Two electrons on a sphere, between two solvable couplings

Two electrons on the surface of a sphere in ℝ³ have H = −½(∇₁² + ∇₂²) + V, with V = 15/r along the chord r, for unit radius. For a radius of 15 bohr the energy is E/225 hartree. E is the lowest level of symmetry ³D°, whose states are functions of r times (x₁y₂ − x₂y₁)(z₁ + z₂) + (x₁z₂ − x₂z₁)(y₁ + y₂).

Bounds are rounded outwards (lower ones down, upper ones up), and λ's fraction of the way between the solvable couplings is rounded down. Relative errors come from the printed numbers.

Write the state as f(r) times the free state with orbital momenta 1 and 2. On f, H = 4 + K + V, and means ⟨…⟩ have the weight r³(4 − r²)² on [0, 2]. Here Krᵏ = ¼k(k + 8) rᵏ − k(k + 2) rᵏ⁻². With V = λ/r and ε = E − 4, f = Σcₖrᵏ needs k(k + 2)cₖ = λcₖ₋₁ + [¼(k − 2)(k + 6) − ε]cₖ₋₂, with c₀ = 1.

To end at degree 3 the series needs ε = 33/4, and then c₁ = (1/3)λ, c₂ = −33/32 + (1/24)λ², c₃ = −(97/480)λ + (1/360)λ³ and c₄ = 143/1024 − (9/640)λ² + (1/8640)λ⁴. The largest zero of c₄, λ² = 243/4 + √2484, λ ≈ 10.5162, gives the nodeless ground state f ≈ 1 + 3.505r + 3.577r² + 1.105r³.

To end at degree 4 the series needs ε = 12, and then c₁ = (1/3)λ, c₂ = −3/2 + (1/24)λ², c₃ = −(19/60)λ + (1/360)λ³, c₄ = 7/16 − (73/2880)λ² + (1/8640)λ⁴ and c₅ = (13/280)λ − (103/100800)λ³ + (1/302400)λ⁵. The largest zero of c₅, λ² = 309/2 + √(39321/4), λ ≈ 15.9263, gives likewise f ≈ 1 + 5.309r + 9.069r² + 6.178r³ + 1.455r⁴.

ε(λ) is concave, being a minimum of linear functions, and λ = 15 lies at least 0.82878 of the way from 10.5162 to 15.9263, so ε ≥ 33/4 + 0.82878 × 15/4 ≥ 11.357. The two exact states, used as trial states, give the tangents 33/4 + 4.4838 × 0.71154 ≤ 11.4405 and 12 − 0.9263 × 0.67760 ≤ 11.3724, whose slopes are their means of 1/r.

At λ = 15 itself, take ε = 11.29, the best from a scan, and stop at degree 4, working with exact coefficients and rounding only for display:
f ≈ 1 + 5r + 7.96375r² + 4.9504r³ + 1.0068r⁴
(K + V − 11.29)f ≈ 0.05340r³ + 0.7149r⁴.
Both are positive, so Barta gives ε ≥ 11.29.
With 13.04 and degree 3:
f ≈ 1 + 5r + 7.745r² + 4.1483r³
(K + V − 13.04)f ≈ −0.04480r² − 19.87r³.
Their signs differ everywhere, so the mean energy is lower and ε ≤ 13.04.

⟨Krᵏ⟩ = 0 and ⟨r⟩ = 128/105 give ⟨r²⟩ = 8/5, ⟨r³⟩ = 512/231, ⟨r⁴⟩ = 16/5, ⟨r⁵⟩ = 2048/429, ⟨r⁶⟩ = 256/35, ⟨r⁷⟩ = 8192/715 and ⟨r⁸⟩ = 128/7. So Barta's unrounded f has ⟨f²⟩ ≈ 1498.7, mean 11.29 + 0.0802358 and variance 0.000395. The series ends at degree 5 with one change of sign at λ ≈ 12.49, where the second level is therefore at least 65/4, and it rises with λ, so Temple subtracts 0.000395/(65/4 − 11.3702358).

Against the estimate ε ≈ 11.37017860 from 14 powers:
method | ε | relative error
chord | ≥ 11.357 | 0.12%
series of degree 4 | ≥ 11.29 | 0.71%
Temple | ≥ 11.370154 | 0.00022%
better tangent | ≤ 11.3724 | 0.020%
series of degree 3 | ≤ 13.04 | 15%
mean of Barta's f | ≤ 11.370236 | 0.00050%
Hence 15.370154 ≤ E ≤ 15.370236.